Lower bounds from smaller clusters, for charges (+3, +3, −2, −2) of masses (1, 1, 1, 1)

Four point charges move in continuous three-dimensional space, with H = Σ pᵢ²/2mᵢ + Σᵢ<ⱼ qᵢqⱼ/rᵢⱼ and ħ = 1. Particles 1 to 4 have charges +3, +3, −2, −2 and masses 1, 1, 1, 1. E is the bottom of the spectrum, at zero total momentum, with identical particles symmetric in space. Labels such as 13 name groups of particles. Bound E by splitting H.

Bounds are rounded outwards (lower ones down, upper ones up). Gaps, and percentages of them, come from the printed numbers.

If H is split into pieces, E is at least the sum of their ground energies. An attraction −g/r with kinetic energy νk²/2, where the momentum k is conjugate to the separation, has the ground energy −g²/(2ν). An isolated pair has ν = 1/mᵢ + 1/mⱼ:
attracting pairs | g | ν | energy alone
13, 14, 23, 24 | 6 | 2 | −9

Drop the repulsions (12, 34) and divide each particle's kinetic energy equally among its attractions. Rounded down, the pairs get ν₁₃ = ν₁₄ = ν₂₃ = ν₂₄ = 1, so E ≥ −½[4 × 36/1] = −72.000. Tuning the shares was found to gain under 1%.

At zero total momentum p₁ can be eliminated, and any combination Σcₙpₙ with cⱼ − cᵢ = 1 (and c₁ = 0) is conjugate to the separation of i and j. A semidefinite program picks
k₁₃ = 0.586p₂ + p₃ + 0.414p₄, ν₁₃ = 1.456
k₁₄ = 0.586p₂ + 0.414p₃ + p₄, ν₁₄ = 1.456
k₂₃ = −0.586p₂ + 0.414p₃ − 0.172p₄, ν₂₃ = 1.456
k₂₄ = −0.586p₂ − 0.172p₃ + 0.414p₄, ν₂₄ = 1.456
To three decimals, Σνk² is 2p₂² + 1.998p₃² + 1.998p₄² + 2p₂·p₃ + 2p₂·p₄ + 1.996p₃·p₄, and twice the kinetic energy is 2p₂² + 2p₃² + 2p₄² + 2p₂·p₃ + 2p₂·p₄ + 2p₃·p₄. Unrounded, the latter minus the former is positive semidefinite. So E ≥ −½[4 × 36/1.456] ≥ −49.451.

A triple can also keep part of a repulsion. Each takes a positive part of the kinetic form, which fixes its three ν (rounded here, with their shares of the isolated values; the rest of each is spent in triples that lack that pair). Its energy is at least inf (hφ)/φ for its Hamiltonian h and any φ > 0 (Barta). Here log φ is a polynomial of 255 terms in compactified distances, and Bernstein expansions verify the infimum. With optimized shares:
134 (and likewise 234): potential −2.1/r₁₃ − 2.1/r₁₄ + 2/r₃₄, with ν₁₃ = 0.7471 (37%), ν₁₄ = 0.7471 (37%), ν₃₄ = 0.0504 (2.5%). Its pair 13 alone would have −2.951, and the triple is above −3.4900.
123 (and likewise 124): potential −3.9/r₁₃ − 3.9/r₂₃ + 4.5/r₁₂, with ν₁₃ = 1.187 (59%), ν₂₃ = 1.187 (59%), ν₁₂ = 0.165 (8.3%). Its pair 13 alone would have −6.407, and the triple is above −6.4608.
So E ≥ −2 × 3.4900 − 2 × 6.4608 ≥ −19.902.

From above, the separately calculated fragments 13 + 24 give E ≤ −18.000, which 200 correlated Gaussians don't improve. Relative to that energy:
pieces | E ≥ | gap | seconds
pairs, equal shares | −72.000 | 300% | –
pairs, mixed momenta | −49.451 | 175% | 0.01
triples | −19.902 | 11% | 30
Thus −19.902 ≤ E ≤ −18.000, from the row for triples. Triples close 94% of the gap that pairs leave.

The rest is uncertified. The triples' own trial energies add up to −19.769, so up to about 7.0% of their gap comes from bounding them, and the rest from the splitting. With the repulsions dropped, the best triples would give about −48.2. The last column is the loss, relative to |E|, of the best splitting without that triple and its copies.
triple | loss without it
134 (×2) | 38%
123 (×2) | 94%